Bounds on the magnetization of the Hubbard model with exchange on a chain with four-rings and five sites per cell at n = 1

Spin-½ electrons move on an infinite one-dimensional lattice with sites A, B, C, D and E in each cell. Each cell's bonds, with the far end's cell offset in brackets, are of three types:
  α: A–E
  β: B–C, C–D
  γ: B–E, D–E, E–B(1), E–D(1)
Coordination numbers are 1 for A, 3 for B and D, 2 for C, and 5 for E.

  H = Σ_bonds [−t T_ij + J S_i·S_j] + Σ_sites (U/2) q_i²,

with T_ij = Σ_σ (c†_iσ c_jσ + h.c.), q_i = n_i − 1 and S_i the spin at i. Here t = 1, J = 0.5 and U = 4. There is n = 1 electron per site. Let m be twice the total Sᶻ per site, and e(m) the lowest energy per site at that m. How large can m be in a ground state, with and without a field term −b m?

Bounds are rounded outwards (lower ones down, upper ones up), and the lines' intercepts down; a tiny safety margin can shift even round values. Percentages come from the printed numbers, and the percentage of saturation is rounded up.

Lower bounds come from Anderson's argument. In a symmetry-averaged state equivalent terms have equal means, so one cell of H − 2bSᶻ has the same mean as any cluster operator h with the same total coefficient for each type of term. That mean is at least the lowest level of h over all particle numbers. The equivalent sites are B ~ D. The coefficients are optimized on the sites A0 B0 C0 E0, and then on A0 B0 D0 E0 B1 C1 D1 E1, there with T_ij and S_i·S_j allowed on further pairs, in 12 s a point. Sites are named by position, so B1 is site B of cell 1. Upper bounds are from matrix-product states of bond dimension up to 56. The gap between the two is given relative to the energy 0.804 that the lowest trial state gains over uncorrelated sites, filled at random so as to minimize just the on-site terms. These have energy 0.

At m = 1/5, with sites numbered from 1 as listed, the coefficients on four sites, at b = 0.16, round to
  h = −T_14 − 2 T_23 − 4 T_24 + 0.5 S_1·S_4 + S_2·S_3 + 2 S_2·S_4 + 2 q_1² + 4 q_2² + 2 q_3² + 2 q_4² − 0.32 Sᶻ_1 − 0.64 Sᶻ_2 − 0.32 Sᶻ_3 − 0.32 Sᶻ_4.
With 0, 1, 2, … electrons the lowest levels are about 10.00, 2.11, −3.82, −6.18, −7.612, −6.18, −3.82, 2.11, 10.00. The proved minimum gives e ≥ [−7.6117 + 0.16]/5 ≥ −1.491. A separate certificate, not shown, has less rounded coefficients, and its own minimum over all particle numbers gives −1.490.

At m = 13/15, the coefficients on four sites, at b = 2.94, round to
  h = −T_14 − 2 T_23 − 4 T_24 + 0.5 S_1·S_4 + S_2·S_3 + 2 S_2·S_4 + 2 q_1² + 4 q_2² + 2 q_3² + 2 q_4² − 5.88 Sᶻ_1 − 11.76 Sᶻ_2 − 5.88 Sᶻ_3 − 5.88 Sᶻ_4.
The levels are about 10.00, −2.55, −7.90, −12.32, −13.825, −12.32, −7.90, −2.55, 10.00. The proved minimum gives e ≥ [−13.8251 + 2.94 × 13/3]/5 ≥ −0.218. A separate certificate with less rounded coefficients gives −0.217.

The table's other lower bounds, including all those on 8 sites, come from separate certificates that are not shown. Unless stated otherwise, what follows uses the better lower bound in each row. Full polarization is m = 1. Each certificate holds at every m, as a line of slope b below e(m).
m | lower bound, 4 sites | lower bound, 8 sites | upper bound | gap | the better bound's line
0 | −1.521 | −0.838 | −0.802 | 4.5% | −0.838
1/5 | −1.490 | −0.837 | −0.804 | 4.1% | −0.862 + 0.123m
2/5 | −1.459 | −0.752 | −0.703 | 6.1% | −0.951 + 0.496m
3/5 | −1.000 | −0.626 | −0.562 | 8.0% | −1.318 + 1.153m
4/5 | −0.413 | −0.316 | −0.267 | 6.1% | −2.278 + 2.452m
13/15 | −0.217 | −0.152 | −0.128 | 3.0% | −2.278 + 2.452m
The fully polarized state is a single product state, with e(1) = 0.175 exactly.

Without a field, no line may lie above a trial energy at the ground state's m. Here the state with m = 1/5 reaches −0.804, so m ≤ (−0.804 + 0.951)/0.496 ≤ 0.30. That is 30% of saturation at most. By convexity and spin reversal e(0) is the minimum, so full polarization costs at least 0.175 + 0.804 = 0.979 and at most 0.175 + 0.838 = 1.013 per site. To beat the state with m = 13/15, saturation needs b ≥ (0.175 + 0.128)/(2/15) ≥ 2.272.

In a field, m minimizes e − bm. A line a + sm and a trial value Φ of e − bm then require a + (s − b)m ≤ Φ.
  At b = 0.5 the state with m = 1/5 reaches −0.904, so m ≥ (−0.904 + 0.838)/(0 − 0.5) ≥ 0.13 and m ≤ (−0.904 + 1.318)/(1.153 − 0.5) ≤ 0.64.
  At b = 1 the state with m = 3/5 reaches −1.162, so m ≥ (−1.162 + 0.951)/(0.496 − 1) ≥ 0.41 and m ≤ (−1.162 + 2.278)/(2.452 − 1) ≤ 0.77.
  At b = 1.5 the state with m = 4/5 reaches −1.467, so m ≥ (−1.467 + 0.951)/(0.496 − 1.5) ≥ 0.51 and m ≤ (−1.467 + 2.278)/(2.452 − 1.5) ≤ 0.86.
  At b = 2 the state with m = 4/5 reaches −1.867, so m ≥ (−1.867 + 1.318)/(1.153 − 2) ≥ 0.64 and m ≤ (−1.867 + 2.278)/(2.452 − 2) ≤ 0.91.

Convexity also brackets the field that holds a given m between chords (lower limits under 0.01 are left out):
  m = 1/5: b ≤ (−0.703 + 0.837)/0.2 ≤ 0.67
  m = 2/5: b ≥ (−0.752 + 0.804)/0.2 ≥ 0.26 and b ≤ (−0.562 + 0.752)/0.2 ≤ 0.95
  m = 3/5: b ≥ (−0.626 + 0.804)/0.4 ≥ 0.44 and b ≤ (−0.267 + 0.626)/0.2 ≤ 1.80
  m = 4/5: b ≥ (−0.316 + 0.562)/0.2 ≥ 1.23 and b ≤ (0.175 + 0.316)/0.2 ≤ 2.46
  m = 13/15: b ≥ (−0.152 + 0.267)/(1/15) ≥ 1.72 and b ≤ (0.175 + 0.152)/(2/15) ≤ 2.46